Seven quantum particles joined as a network of 10 bonds: bounds from springs

Seven distinguishable particles of mass 1, except that number 7 has mass 2, move in the three-dimensional continuum at zero total momentum. They are bonded along 13, 14, 16, 23, 24, 34, 35, 45, 56, 57, and H = Σpᵢ²/2mᵢ + Σ_bonds v(r), with ħ = 1. Bound the ground-state energy E for v = ln r and v = r⁶.

Bounds are rounded outwards (lower ones down, upper ones up), and the constants in their formulas in the safe direction. Percentages come from the printed numbers.

If the kinetic energy is at least Σap², with each p conjugate to its bond, then E is at least the sum of the lowest levels e(a) of ap² + v. The naive split divides each particle's 1/2m equally among its bonds. Any springs kr²/2 on the bonds give a split that wastes nothing: if their ground state has ⟨r²⟩ = (3/2)D on a bond, then a = kD²/2 and p = Σₗ⟨rₗ·r⟩pₗ/⟨r²⟩ (optimized Hall–Post). In the tables D, a and e are rounded down in turn, and sums count each bond of a row. For k = 1 the normal modes' z = ω² solve (z − 3)(z − 5)(2z⁴ − 23z³ + 82z² − 99z + 32) = 0, and are 0.508, 1.47, 3, 3.64, 5, 5.88, so Σω = ΣD ≈ 10.23.
bonds | naive a | D | a
13, 14 | 1/6 + 1/8 = 7/24 | 0.99164 | 0.49167
16 | 1/6 + 1/4 = 5/12 | 1.13018 | 0.63865
23, 24 | 1/4 + 1/8 = 3/8 | 1.06512 | 0.56724
34 | 1/8 + 1/8 = 1/4 | 0.89442 | 0.39999
35, 45 | 1/8 + 1/8 = 1/4 | 0.95933 | 0.46015
56 | 1/8 + 1/4 = 3/8 | 1.10165 | 0.60681
57 | 1/8 + 1/4 = 3/8 | 1.06833 | 0.57066

For v = ln r, scaling gives e(a) ≥ 1.04433 + (ln a)/2. The best springs obey k ∝ 1/D, solved by iteration (0.07 s) and rounded.
bond | naive e | e at k = 1 | tuned k | D | a | e
13 (×2) | 0.4282 | 0.6893 | 0.88 | 1.0625 | 0.4967 | 0.6944
16 | 0.6065 | 0.8201 | 0.72 | 1.3022 | 0.6104 | 0.7975
23 (×2) | 0.5539 | 0.7608 | 0.79 | 1.1784 | 0.5485 | 0.7440
34 | 0.3511 | 0.5861 | 1 | 0.9335 | 0.4357 | 0.6289
35 (×2) | 0.3511 | 0.6562 | 0.92 | 1.0160 | 0.4748 | 0.6718
56 | 0.5539 | 0.7945 | 0.74 | 1.2610 | 0.5883 | 0.7790
57 | 0.5539 | 0.7638 | 0.77 | 1.2095 | 0.5632 | 0.7572
Summing over bonds gives E ≥ 4.7318 (naive), 7.1771 (k = 1) and 7.1830 (tuned k). Parabolas α + 0.51 kr²/2 that touch v lie above it, so envelope theory gives Σα + (3/2)Σω ≤ −0.7408 + 14.0058 × √0.51, and E ≤ 9.2614. A Gaussian with variances sD has ⟨H⟩ ≤ 3.5015/s + 5 ln s + 4.1977, so E ≤ 7.4165 at s = 0.7. Write it as exp(−ρ²/4s). Any function of this hyperradius ρ sees at most −0.77812∇² + 10 ln ρ − 9.9712 in 18 dimensions, the operator that reproduces those terms, so E ≤ 7.3705.
Thus 7.1830 ≤ E ≤ 7.3705. Relative to ⟨T⟩ = 5, the three splits fall short by 53%, 3.9% and 3.8%, and the envelope misses by 38%. Tuning the springs closes 3% of the gap left at k = 1.

For v = r⁶, scaling gives e(a) ≥ 4.33859 a^(3/4). The best springs obey k ∝ D², solved by iteration (0.06 s) and rounded.
bond | naive e | e at k = 1 | tuned k | D | a | e
13 (×2) | 1.721 | 2.5474 | 0.86 | 1.06704 | 0.48958 | 2.5393
16 | 2.250 | 3.0995 | 1 | 1.14995 | 0.66119 | 3.1812
23 (×2) | 2.079 | 2.8357 | 0.94 | 1.11623 | 0.58560 | 2.9043
34 | 1.533 | 2.1821 | 0.74 | 0.98772 | 0.36096 | 2.0204
35 (×2) | 1.533 | 2.4239 | 0.82 | 1.04533 | 0.44801 | 2.3758
56 | 2.079 | 2.9828 | 0.97 | 1.13099 | 0.62038 | 3.0327
57 | 2.079 | 2.8486 | 0.93 | 1.11225 | 0.57525 | 2.8657
Summing over bonds gives E ≥ 18.607 (naive), 26.7270 (k = 1) and 26.7388 (tuned k). Parabolas α + 4.23 kr²/2 that touch v lie below it, so envelope theory gives Σα + (3/2)Σω ≥ −9.935 + 14.490 × √4.23, and E ≥ 19.866. A Gaussian with variances sD has ⟨H⟩ ≤ 3.6227/s + 1344.4 s³, so E ≤ 27.902 at s = 0.173. Functions of its hyperradius see at most −0.80505∇² + 0.16975 ρ⁶ in 18 dimensions, so E ≤ 27.565.
Thus 26.7388 ≤ E ≤ 27.565. Relative to the best upper bound, the three splits fall short by 32%, 3.0% and 3.0%, and the envelope misses by 28%. Tuning the springs closes 1% of the gap left at k = 1.